SU(2) electrons at fillings 2/5, 3/5 and 4/3 of graphene's N = 2 Landau level, with Yukawa repulsion

Electrons with two degenerate flavours on the infinite plane are confined to graphene's N = 2 Landau level, with ν particles per flux quantum. Lengths are in magnetic lengths ℓ, and energies in e²/ℓ. The pair potential is v(r) = exp(−0.4r)/r, with transform v̂(k) = 2π/√(k² + 0.16). The level's form factor is F = 1 − (3/4)x + (1/16)x², with x = k². We bound ε, the least interaction energy per particle less the uniform mean field, over all flavour states, in this projected model.

Bounds are rounded outwards: lower ones and their terms down, and upper ones (the trial states' energies) up. Gaps and percentages come from the printed numbers.

The guiding centres Rⱼ have a structure factor s = ⟨|Σⱼ exp(ik·Rⱼ)|²⟩/N ≥ 0, averaged over angles and without the mean density's peak. Write x = k² and [f] = ∫s f exp(−x/2) dx. A particle has on average aₘ = 2ν − 2(−1)ᵐ + [Lₘ] ≥ 0 partners of relative angular momentum m, with Laguerre's Lₘ(x). Swapping a pair's flavours gives −(−1)ᵐ, so the SU(2) generators' structure factor, also nonnegative, has moments [Lₘ]′ = 3 − (3/2)aₘ for even m and −3 + (1/2)aₘ for odd m. Pairs of holes can't be negative in number either, so aₘ ≥ 12 − 12/ν for odd m and 4 − 4/ν for even m. With U = (1 − (3/4)x + (1/16)x²)² v̂/(4π), ε = ε₀ + [U]/2, where ε₀ = −½∫U exp(−x/2) dx = −0.22559, rounded down. Since s ≥ 0, any W ≤ U has [W] ≤ [U], and any Y ≥ 0 has [Y] ≥ 0. A certificate is a W whose moment the constraints bound from below. Interval arithmetic proves each inequality for all x > 0.

ν = 2/5.
W = 0.065815L₀ + 0.0427L₂ + 0.03686L₃ + 0.01854L₄ + 0.00208L₅ = 0.165995 − 0.28054x + 0.28532x²/2 − 0.13182x³/6 + 0.02894x⁴/24 − 0.00208x⁵/120 ≤ U
Y = 0.00001L₀ ≥ 0

x | 0.5 | 1 | 1.7 | 2.4 | 4 | 7.7 | 9.6 | 18.1
U | 0.2526 | 0.0453 | 0.0033 | 0.0605 | 0.2451 | 0.2039 | 0.0310 | 7.304
W | 0.0587 | 0.0073 | 0.0033 | 0.0493 | 0.2113 | 0.2038 | 0.0111 | 7.296
Y | 0.00001 | 0.00001 | 0.00001 | 0.00001 | 0.00001 | 0.00001 | 0.00001 | 0.00001

So [W] − [Y]′ = 0.1762 − 0.33199ν + 0.06583a₀ + 0.0427a₂ + 0.03686a₃ + 0.01854a₄ + 0.00208a₅, and ε ≥ −0.22559 + 0.02170 = −0.20389.

ν = 3/5. No short certificate was found that gains much.

ν = 4/3. No short certificate was found that gains much.

Upper bounds come from Hartree–Fock states with full flavours and one partly filled. Uniform occupation f of a flavour gives its particles fε₀. One crystal that converged poorly is left out.

State | ν = 2/5 | ν = 3/5 | ν = 4/3
uniform occupation | −0.0902 | −0.1353 | −0.1879
stripes | −0.1621 (period 5.5) | −0.1832 (period 5.5) | −0.2068 (period 5.4)
triangular Wigner crystal | −0.1413 | −0.1694 (of holes) | −0.2046
triangular crystal of 2-particle bubbles | −0.1676 | −0.1869 (of holes) | −0.2097
triangular crystal of 3-particle bubbles | −0.1585 | −0.1808 (of holes) | −0.2039
triangular crystal of 4-particle bubbles | −0.1383 | −0.1674 (of holes) | –

Optimized lower bounds follow, first from the pair constraints up to a given m, and last with one group of them left out.

Constraints | ν = 2/5 | ν = 3/5 | ν = 4/3 | Time
s ≥ 0 alone | −0.2256 | −0.2256 | −0.2256 | –
m ≤ 1 | −0.2256 | −0.2256 | −0.2256 | 0.04 s
m ≤ 3 | −0.2194 | −0.2256 | −0.2256 | 0.05 s
m ≤ 5 | −0.2039 | −0.2256 | −0.2256 | 0.09 s
m ≤ 7 | −0.2039 | −0.2254 | −0.2256 | 0.1 s
m ≤ 11 | −0.2038 | −0.2254 | −0.2256 | 0.2 s
m ≤ 15 | −0.2037 | −0.2254 | −0.2255 | 0.5 s
m ≤ 19 | −0.2037 | −0.2253 | −0.2255 | 0.4 s
m ≤ 19 without aₘ ≥ 0 | −0.2256 | −0.2256 | −0.2255 | –
m ≤ 19 without the flavour channel | −0.2037 | −0.2253 | −0.2256 | –
m ≤ 19 without hole pairs | – | – | −0.2256 | –

With gaps relative to the best trial energy:
At ν = 2/5, −0.2037 ≤ ε ≤ −0.1676 (22%); at maximal polarization, the pair constraints of the one partly filled flavour give ε ≥ −0.2017.
At ν = 3/5, −0.2253 ≤ ε ≤ −0.1869 (21%); at maximal polarization, the pair constraints of the one partly filled flavour give ε ≥ −0.2097.
At ν = 4/3, −0.2255 ≤ ε ≤ −0.2097 (7.5%); at maximal polarization, the pair constraints of the one partly filled flavour give ε ≥ −0.2170.

The first amplitudes at the relaxations' optima are uncertified, and 0 means under 0.0005. They're left out for ν = 3/5 and ν = 4/3.

m | 0 | 1 | 2 | 3 | 4 | 5 | 6 | 7
pseudopotential Vₘ | 0.298 | 0.172 | 0.180 | 0.145 | 0.101 | 0.0645 | 0.0470 | 0.0361
ν = 2/5: aₘ with pair constraints | 0 | 1.13 | 0 | 0 | 0 | 0 | 4.15 | 2.52
in the best trial state | 0 | 1.14 | 0 | 0.86 | 0 | 1.68 | 0 | 2.06